Partition function of an Ising spin glass on a 2×6 patch of the triangular lattice

Spins σ = ±1 on sites a to l have H = −ΣJσσ′ over 21 bonds.
J = 1: ab, ah, de, ef, ek, el, fl, gh, hi, ij, jk, kl
J = −1: ag, bc, bh, bi, cd, ci, cj, dj, dk
Bound ln Z at kT = 2.

Bounds are rounded outwards (lower ones down, upper ones up), and the gaps between them come from the printed numbers.

As a trial state, keep only the tree ab, bi, cj, dk, el, fl, gh, hi, ij, jk, kl. Correlations multiply along it, with t = tanh(1/2) = 0.4621, so the other bonds' J⟨σσ⟩ are: ag via bih, t⁴; ah via bi, −t³; bc via ij, −t³; bh via i, t²; cd via jk, −t³; ci via j, t²; de via kl, −t³; dj via k, t²; ef via l, t²; ek via l, t². Gibbs–Bogoliubov adds (5t² − 4t³ + t⁴)/T to 12 ln 2 + 11 ln cosh(1/2), so ln Z ≥ 9.998. Retuning the tree's correlations gives 10.138, with el moving most, to 0.78.

If a random tree contains each bond with probability ρ, then H is the mean of tree models with couplings J/ρ, and convexity bounds ln Z from above. With the two trees
ab, bh, bi, ci, dj, ef, ek, gh, ij, jk, kl
ag, ah, bc, cd, ci, cj, de, dk, el, fl, hi
equally likely, ln Z ≤ 12 ln 2 + 10 ln cosh(1) + ln cosh(1/2) ≤ 12.776. Over all 17,711 spanning trees, ρ is the effective resistance: 89/199 on cj; about 0.45 on ci, dj, bi, dk, bh, ek; about 0.47 on ah, el; about 0.55 on cd, ij, bc, jk, de, hi; about 0.56 on ab, kl; about 0.62 on ag, ef, fl, gh. The unrounded values give 12.749.

Any n sites can hold Σρ ≤ n − 1, and within that limit the best ρ evens out |J|/ρ. The densest part is the whole graph, with Σ|J| = 21 for eleven tree bonds. So ln Z ≤ 12 ln 2 + 11 ln cosh(21/22) ≤ 12.714, whatever the signs.

Splitting Z by the relative signs of some spins merges them into one, which feels the sum of their fields. Each line bounds one branch's ln Z with its own best ρ, after any constant ΣJσσ′/T among the merged spins.
d = j: field −2c + e + i; −1/2 + 11 ln 2 + 6 ln cosh(1) + 3 ln cosh(5/6) + ln cosh(1/2) ≤ 10.7871
d = −j: field e − i − 2k; 1/2 + 11 ln 2 + 4 ln cosh(1) + 5 ln cosh(9/10) + ln cosh(1/2) ≤ 11.7791
d = j = k: field −2c + 2e + i + l; −1/2 + 10 ln 2 + 9 ln cosh(1) ≤ 10.336
d = j = −k: field −2c + i − l; −1/2 + 10 ln 2 + 6 ln cosh(1) + 2 ln cosh(3/4) + ln cosh(1/2) ≤ 9.671
d = −j = k: field 2e − i + l; −1/2 + 10 ln 2 + 3 ln cosh(1) + 5 ln cosh(9/10) + ln cosh(1/2) ≤ 9.653
d = −j = −k: field −i − l; 3/2 + 10 ln 2 + 5 ln cosh(9/10) + 2 ln cosh(3/4) + 2 ln cosh(1/2) ≤ 10.988
d = j = k = b: field a − 3c + 2e − h + l; −1/2 + 9 ln 2 + ln cosh(3/2) + 3 ln cosh(1) + 4 ln cosh(7/8) ≤ 9.2635
d = j = k = −b: field −a − c + 2e + h + 2i + l; −1/2 + 9 ln 2 + 8 ln cosh(1) ≤ 9.2086
d = j = −k = b: field a − 3c − h − l; −1/2 + 9 ln 2 + ln cosh(3/2) + 4 ln cosh(7/8) + 2 ln cosh(3/4) + ln cosh(1/2) ≤ 8.5988
d = j = −k = −b: field −a − c + h + 2i − l; −1/2 + 9 ln 2 + 5 ln cosh(1) + 2 ln cosh(3/4) + ln cosh(1/2) ≤ 8.5439
d = −j = k = b: field a − c + 2e − h − 2i + l; −1/2 + 9 ln 2 + 8 ln cosh(1) ≤ 9.2086
d = −j = k = −b: field −a + c + 2e + h + l; −1/2 + 9 ln 2 + 3 ln cosh(1) + 3 ln cosh(5/6) + 2 ln cosh(3/4) ≤ 8.4958
d = −j = −k = b: field a − c − h − 2i − l; 3/2 + 9 ln 2 + 5 ln cosh(1) + 2 ln cosh(3/4) + ln cosh(1/2) ≤ 10.5439
d = −j = −k = −b: field −a + c + h − l; 3/2 + 9 ln 2 + 3 ln cosh(5/6) + 4 ln cosh(3/4) + ln cosh(1/2) ≤ 9.8311
The table sums Z over these branches and those of further splits, giving each its own retuned tree for the lower bound. The spins are picked greedily for the upper bound, in an untimed search. Gaps are relative to ln Z − 12 ln 2, which by enumeration is 2.308.
spins merged | ln Z ≥ | ln Z ≤ | gap | time
dj | 10.338 | 12.095 | 76% | 0.09 s
djk | 10.366 | 11.707 | 58% | 0.2 s
djkb | 10.427 | 11.538 | 48% | 0.3 s
djkbh | 10.524 | 11.059 | 23% | 0.5 s
djkbhc | 10.564 | 10.818 | 11% | 0.7 s
djkbhca | 10.579 | 10.701 | 5.3% | 1 s
djkbhcaf | 10.615 | 10.651 | 1.6% | 1 s

Of ten rings of 3 bonds, abh, agh, bci, cdj and dek are frustrated; of nine rings of 4 bonds, abih, bcih, bcji, cdji, cdkj, dekj and delk are frustrated. Enumeration gives the levels −13 (×6), −11 (×40), −9 (×114), −7 (×234), … and ln Z = 10.626. Bethe's choice ρ = 1 gives 10.840, which the bounds already show to be too high. At other temperatures, without branching, ln Z is bounded as follows.
T | tree ≥ | exact | reweighted ≤
8 | 8.41 | 8.48 | 8.63
4 | 8.73 | 8.95 | 9.53
1 | 15.19 | 15.66 | 21.94
1/2 | 27.49 | 27.91 | 42.70